Pairing of 33 active electrons in shells of a spherical metal cluster: quasi-spin bounds

Above twelve frozen levels, the model keeps five levels (3p, 1j, 2g, 3d, 4s) at ε = 0, 1.7, 1.8, 3.3, 3.9 (in model units), with room for 3, 15, 9, 5, 1 time-reversed pairs. Of the 33 electrons, one in 1j stays unpaired (seniority 1), and its fixed energy 1.7 is left out. With p_j pairs in level j, and S₊ = Σ S_j₊ creating a pair in any state,
H = 3.4 p₂ + 3.6 p₃ + 6.6 p₄ + 7.8 p₅ − G S₊S₋, G = 0.2.
Bound the lowest energy E in this sector.

Bounds are rounded outwards (lower ones down, upper ones up), and the terms that go into them to the safe side. Gaps come from the printed numbers, unless stated otherwise.

Blocking leaves Ω = 3, 14, 9, 5, 1 places for 16 pairs. The levels are quasi-spins 3/2, 7, 9/2, 5/2, 1/2, with S_j₊S_j₋ = p_j(Ω_j − p_j + 1). The Fermi sea p = (3, 13, 0, 0, 0) gives E ≤ 44.2 − 0.2·(3·1 + 13·2) = 38.4. The total quasi-spin is ≤ 16, so its Casimir gives S₊S₋ ≤ 16·17 = 272 and E ≥ 44.2 − 0.2·272 = −10.2. The state φ that attains 272 fills each level to 1/2, and has energy (1/2)·120.8 − 54.4 ≤ 6.0.

Pair vibrations (RPA). Close the lowest two levels, with 17 pairs and energy 47.6. Let b = S_j₋/√Ω_j above and S_j₊/√Ω_j below. Then b†b is at most the number of excitations and [b, b†] ≤ 1, so Bogoliubov's sum of squares for true bosons, if stable, still bounds H from below. Give the bosons the coupling 0.0043, and bound the other 0.1957 of G by the Casimir. The modes solve
3/z + 14/(z − 3.4) + 9/(3.6 − z) + 5/(6.6 − z) + 1/(7.8 − z) = 1/0.0043.
At z = 3.51 the left side is at most 0.9 + 127.3 + 100.0 + 1.7 + 0.3 < 1/0.0043, so this chemical potential is stable, and the roots below that are ≤ 0.02 and 3.51. Their shifts from the closed levels give the zero-point energy, and the missing pair counts at the chemical potential, so E ≥ 47.6 − 3.51 − (0.02 − 0) − (3.51 − 3.4) − 0.1957·272 ≥ −9.3.

Schur complement. The state φ draws 16 of 32 places without replacement, so its energy variance is (16·16/31)·[557.12/32 − (120.8/32)²] ≤ 26.1. Orthogonal to φ the quasi-spin is ≤ 15, so S₊S₋ ≤ 15·16 and H ≥ 44.2 − 0.2·240 = −3.8. The lower root of (6 − E)(−3.8 − E) = 26.1 gives E ≥ −6.0.

Two-level pieces. Write H as a sum of four pieces, each with one step of the spectrum and a share of G, so that E is at least the sum of their minima. With q pairs above level k, a piece is tridiagonal in q, for two quasi-spins that Perron–Frobenius makes maximal.
k | piece | quasi-spins | q | lowest ≥
1 | 3.4 q − 0.074 S₊S₋ | 3/2, 29/2 | 13 to 16 | 26.56
2 | 0.2 q − 0.01 S₊S₋ | 17/2, 15/2 | 0 to 15 | −1.48
3 | 3 q − 0.114 S₊S₋ | 13, 3 | 0 to 6 | −24.90
4 | 1.2 q − 0.002 S₊S₋ | 31/2, 1/2 | 0 to 1 | −0.52
Piece 1 has diagonal (27.624, 30.728, 34.128, 37.824) and off-diagonal −0.074·(√672, 30, √672). Shifted by −26.56, its pivots are 1.06, 0.709, 0.621, 5.3 > 0.
Piece 3 has diagonal (−20.064, −18.204, −15.888, −13.116, −9.888, −6.204, −2.064) and off-diagonal −0.114·(√1056, √1800, √2184, √2184, √1800, √1056). Shifted by 24.90, its pivots are 4.84, 3.86, 2.95, 2.16, 1.86, 6.14, 21 > 0.
Piece 4 has diagonal (−0.512, 0.688) and off-diagonal −0.002·(16). Shifted by 0.52, its pivots are 0.00800, 1.1 > 0.
Summing all four, E ≥ −0.34.

Barta. No off-diagonal element of H is positive, so E is at least the least local energy Hψ/ψ of any ψ > 0. With the amplitude Π x_j^p_j on each placement of the 16 pairs, Hψ/ψ = Σ 2ε_j p_j − G[16 + (Σ p_j/x_j)(Σ (Ω_j − p_j) x_j)]. For x = 1, 0.637, 0.615, 0.387, 0.357, the five lowest of the 470 fillings p and the highest are
(0, 1, 9, 5, 1): 76.6 − 0.2·(16 + 31.9251·11.281) ≥ 1.37
(3, 4, 9, 0, 0): 46 − 0.2·(16 + 23.914·8.662) ≥ 1.37
(3, 5, 8, 0, 0): 45.8 − 0.2·(16 + 23.858·8.64) ≥ 1.37
(3, 13, 0, 0, 0): 44.2 − 0.2·(16 + 23.409·8.464) ≥ 1.37
(3, 6, 7, 0, 0): 45.6 − 0.2·(16 + 23.802·8.618) ≥ 1.37
(0, 14, 1, 0, 1): 59 − 0.2·(16 + 26.406·9.855) ≥ 3.75
So E ≥ 1.37.

The projected BCS state (S₁₊ + 0.6 S₂₊ + 0.58 S₃₊ + 0.36 S₄₊ + 0.31 S₅₊)¹⁶|blocked⟩/16! has a squared norm of about 21.5, the t¹⁶ coefficient of (1 + t)³ (1 + 0.36 t)¹⁴ (1 + 0.3364 t)⁹ (1 + 0.1296 t)⁵ (1 + 0.0961 t). It has ⟨p⟩ ≈ 2.29, 7.44, 4.63, 1.42, 0.225 and, from unrounded values, Σ 2ε_j⟨p_j⟩ ≤ 53.0466 and ⟨S₊S₋⟩ ≥ 254.5107, so E ≤ 53.0466 − 0.2·254.5107 ≤ 2.145. Barta's least and greatest local energies Hψ/ψ for a converged ψ > 0 (470 components, 30 ms) give 2.142 ≤ E ≤ 2.143, with ⟨p⟩ ≈ 2.29, 7.43, 4.62, 1.43, 0.222. That upper bound is a gain of 36.257 on the sea, of which this projected state misses 0.0055%.

The column G = 0.2 gives the gap from each lower bound above to 2.143, as a share of that gain. The other two use their own gains, and retuned, unrounded bounds.
method | G = 0.05 | G = 0.2 | G = 0.8 | time
Casimir | 105% | 34% | 8.5% | <1 ms
bosons | 89% | 32% | 7.9% | 90 ms
Schur | 105% | 22% | 0.68% | <1 ms
two-level pieces | 28% | 6.8% | 0.51% | 90 ms
Barta | 9.0% | 2.1% | 0.15% | 40 ms